Both bounds from the moments of r₁₂: masses 2 and 1 with the repulsion e^(−r/2)/(2r)

In the 3D continuum, two particles around a fixed centre have, in scaled units,
H = p₁²/4 + p₂²/2 − 1/r₁ − 1/r₂ + V, with V = e^(−r₁₂/2)/(2r₁₂).
Bound the lowest energy E.

Final and intermediate bounds are rounded outwards (lower ones down, upper ones up), with their terms rounded in the safe direction and Δ down. Gaps come from the printed bounds.

1. The bare state. Without V the ground state is φ = exp(−2r₁ − r₂), at −3/2, and the next level is 3/8 higher. That alone gives E ≥ −1.5. Convolving the two clouds gives u = r₁₂ the density −(128u/27 − 64u²/9)e^(−2u) + (128u/27 + 32u²/9)e^(−4u), so
⟨u⟩ = 185/108, ⟨u²⟩ = 15/4, ⟨u³⟩ = 1439/144, ⟨u⁴⟩ = 1005/32;
⟨ue^(u/2)⟩ ≈ 5.98196, ⟨u²e^(u/2)⟩ ≈ 17.2080, ⟨u³e^(u/2)⟩ ≈ 60.3811, ⟨u⁴e^(u/2)⟩ ≈ 250.425, ⟨u⁵e^(u/2)⟩ ≈ 1199.97;
⟨e^(−u/2)/u⟩ = 8576/18225, ⟨e^(−u/2)⟩ ≈ 0.463851, ⟨ue^(−u/2)⟩ ≈ 0.641526, ⟨u²e^(−u/2)⟩ ≈ 1.13506, ⟨u³e^(−u/2)⟩ ≈ 2.44321.

2. Lower bounds. For any f(u), write ⟨f⟩φ as fφ plus a part orthogonal to φ. A state's overlap with the first is limited by its ⟨V⟩, and with the second by its excitation energy, through Cauchy–Schwarz. So E ≥ −3/2 + Δ whenever 0 < Δ < 3/8 and ⟨f⟩²/Δ ≥ ⟨f²/V⟩ + Var f/(3/8 − Δ).
f = 1 is Bazley's choice: ⟨1/V⟩ ≤ 11.964 allows Δ = 0.0835, so E ≥ −1.4165.
f = 1 − 0.21u: f² = 1 − 0.42u + 0.0441u², ⟨f⟩ ≥ 0.64027, ⟨f²/V⟩ ≤ 2.8349 and Var f ≤ 0.03598. As 0.64027²/0.1372 ≥ 2.8349 + 0.03598/(3/8 − 0.1372), E ≥ −1.3628.
f = 1 − 0.38u + 0.035u²: f² = 1 − 0.76u + 0.2144u² − 0.0266u³ + 0.001225u⁴, ⟨f⟩ ≥ 0.48032, ⟨f²/V⟩ ≤ 1.3165 and Var f ≤ 0.04410. As 0.48032²/0.1523 ≥ 1.3165 + 0.04410/(3/8 − 0.1523), E ≥ −1.3477.

3. Upper bounds. The trial state g(u)φ lies ⟨(3/4)g′² + Vg²⟩/⟨g²⟩ above −3/2.
g = 1: E ≤ −3/2 + 0.23529 ≤ −1.2647.
g = 1 + 0.33u: g² = 1 + 0.66u + 0.1089u² and g′² = 0.1089, so E ≤ −3/2 + (0.08168 + 0.42329)/2.5389 ≤ −1.3011.
g = 1 + 0.3u + 0.01u²: g² = 1 + 0.6u + 0.11u² + 0.006u³ + 0.0001u⁴ and g′² = 0.09 + 0.012u + 0.0004u², so E ≤ −3/2 + (0.08405 + 0.41325)/2.5033 ≤ −1.3013.

Result: −1.3477 ≤ E ≤ −1.3013. Relative to the trial energy's rise above step 1, 0.1987, the gaps are 58.0% (constant f), 31.0% (linear f) and 23.4% (quadratic f).

Second case. Two particles around a fixed centre have, in scaled units,
H = p₁²/4 + p₂²/2 − 1/r₁ − 1/r₂ + V, with V = e^(−r₁₂/2)/(3r₁₂).

1. The bare state. Without V the ground state is φ = exp(−2r₁ − r₂), at −3/2, and the next level is 3/8 higher. That alone gives E ≥ −1.5. Convolving the two clouds gives u = r₁₂ the density −(128u/27 − 64u²/9)e^(−2u) + (128u/27 + 32u²/9)e^(−4u), so
⟨u⟩ = 185/108, ⟨u²⟩ = 15/4, ⟨u³⟩ = 1439/144, ⟨u⁴⟩ = 1005/32;
⟨ue^(u/2)⟩ ≈ 5.981961, ⟨u²e^(u/2)⟩ ≈ 17.20799, ⟨u³e^(u/2)⟩ ≈ 60.38106, ⟨u⁴e^(u/2)⟩ ≈ 250.4254, ⟨u⁵e^(u/2)⟩ ≈ 1199.973;
⟨e^(−u/2)/u⟩ = 8576/18225, ⟨e^(−u/2)⟩ ≈ 0.4638512, ⟨ue^(−u/2)⟩ ≈ 0.6415256, ⟨u²e^(−u/2)⟩ ≈ 1.135059, ⟨u³e^(−u/2)⟩ ≈ 2.443210.

2. Lower bounds. Now E ≥ −3/2 + Δ whenever 0 < Δ < 3/8 and ⟨f⟩²/Δ ≥ ⟨f²/V⟩ + Var f/(3/8 − Δ).
f = 1 is Bazley's choice: ⟨1/V⟩ ≤ 17.946 allows Δ = 0.0557, so E ≥ −1.4443.
f = 1 − 0.22u: f² = 1 − 0.44u + 0.0484u², ⟨f⟩ ≥ 0.62314, ⟨f²/V⟩ ≤ 3.9987 and Var f ≤ 0.03949. As 0.62314²/0.0938 ≥ 3.9987 + 0.03949/(3/8 − 0.0938), E ≥ −1.4062.
f = 1 − 0.4u + 0.038u²: f² = 1 − 0.8u + 0.236u² − 0.0304u³ + 0.001444u⁴, ⟨f⟩ ≥ 0.45731, ⟨f²/V⟩ ≤ 1.7560 and Var f ≤ 0.04706. As 0.45731²/0.1082 ≥ 1.7560 + 0.04706/(3/8 − 0.1082), E ≥ −1.3918.

3. Upper bounds. The trial state g(u)φ lies ⟨(3/4)g′² + Vg²⟩/⟨g²⟩ above −3/2.
g = 1: E ≤ −3/2 + 0.15686 ≤ −1.3431.
g = 1 + 0.2u: g² = 1 + 0.4u + 0.04u² and g′² = 0.04, so E ≤ −3/2 + (0.03 + 0.22726)/1.8351 ≤ −1.3598.
A quadratic term would gain less than 0.0003 (uncertified).

Result: −1.3918 ≤ E ≤ −1.3598. Relative to the trial energy's rise above step 1, 0.1402, the gaps are 60.3% (constant f), 33.1% (linear f) and 22.8% (quadratic f).

Third case. Two particles around a fixed centre have, in scaled units,
H = p₁²/4 + p₂²/2 − 1/r₁ − 1/r₂ + V, with V = e^(−r₁₂/2)/(4r₁₂).

1. The bare state. Without V the ground state is φ = exp(−2r₁ − r₂), at −3/2, and the next level is 3/8 higher. That alone gives E ≥ −1.5. Convolving the two clouds gives u = r₁₂ the density −(128u/27 − 64u²/9)e^(−2u) + (128u/27 + 32u²/9)e^(−4u), so
⟨u⟩ = 185/108, ⟨u²⟩ = 15/4, ⟨u³⟩ = 1439/144, ⟨u⁴⟩ = 1005/32;
⟨ue^(u/2)⟩ ≈ 5.98196, ⟨u²e^(u/2)⟩ ≈ 17.2080, ⟨u³e^(u/2)⟩ ≈ 60.3811, ⟨u⁴e^(u/2)⟩ ≈ 250.425, ⟨u⁵e^(u/2)⟩ ≈ 1199.97;
⟨e^(−u/2)/u⟩ = 8576/18225, ⟨e^(−u/2)⟩ ≈ 0.463851, ⟨ue^(−u/2)⟩ ≈ 0.641526, ⟨u²e^(−u/2)⟩ ≈ 1.13506, ⟨u³e^(−u/2)⟩ ≈ 2.44321.

2. Lower bounds. Now E ≥ −3/2 + Δ whenever 0 < Δ < 3/8 and ⟨f⟩²/Δ ≥ ⟨f²/V⟩ + Var f/(3/8 − Δ).
f = 1 is Bazley's choice: ⟨1/V⟩ ≤ 23.928 allows Δ = 0.04179, so E ≥ −1.45821.
f = 1 − 0.22u: f² = 1 − 0.44u + 0.0484u², ⟨f⟩ ≥ 0.62314, ⟨f²/V⟩ ≤ 5.3316 and Var f ≤ 0.03949. As 0.62314²/0.07109 ≥ 5.3316 + 0.03949/(3/8 − 0.07109), E ≥ −1.42891.
f = 1 − 0.41u + 0.04u²: f² = 1 − 0.82u + 0.2481u² − 0.0328u³ + 0.0016u⁴, ⟨f⟩ ≥ 0.44768, ⟨f²/V⟩ ≤ 2.2319 and Var f ≤ 0.04781. As 0.44768²/0.08364 ≥ 2.2319 + 0.04781/(3/8 − 0.08364), E ≥ −1.41636.

3. Upper bounds. The trial state g(u)φ lies ⟨(3/4)g′² + Vg²⟩/⟨g²⟩ above −3/2.
g = 1: E ≤ −3/2 + 0.11765 = −1.38235.
g = 1 + 0.14u: g² = 1 + 0.28u + 0.0196u² and g′² = 0.0196, so E ≤ −3/2 + (0.0147 + 0.15326)/1.5531 ≤ −1.39185.
A quadratic term would gain less than 0.0002 (uncertified).

Result: −1.41636 ≤ E ≤ −1.39185. Relative to the trial energy's rise above step 1, 0.10815, the gaps are 61.4% (constant f), 34.3% (linear f) and 22.7% (quadratic f).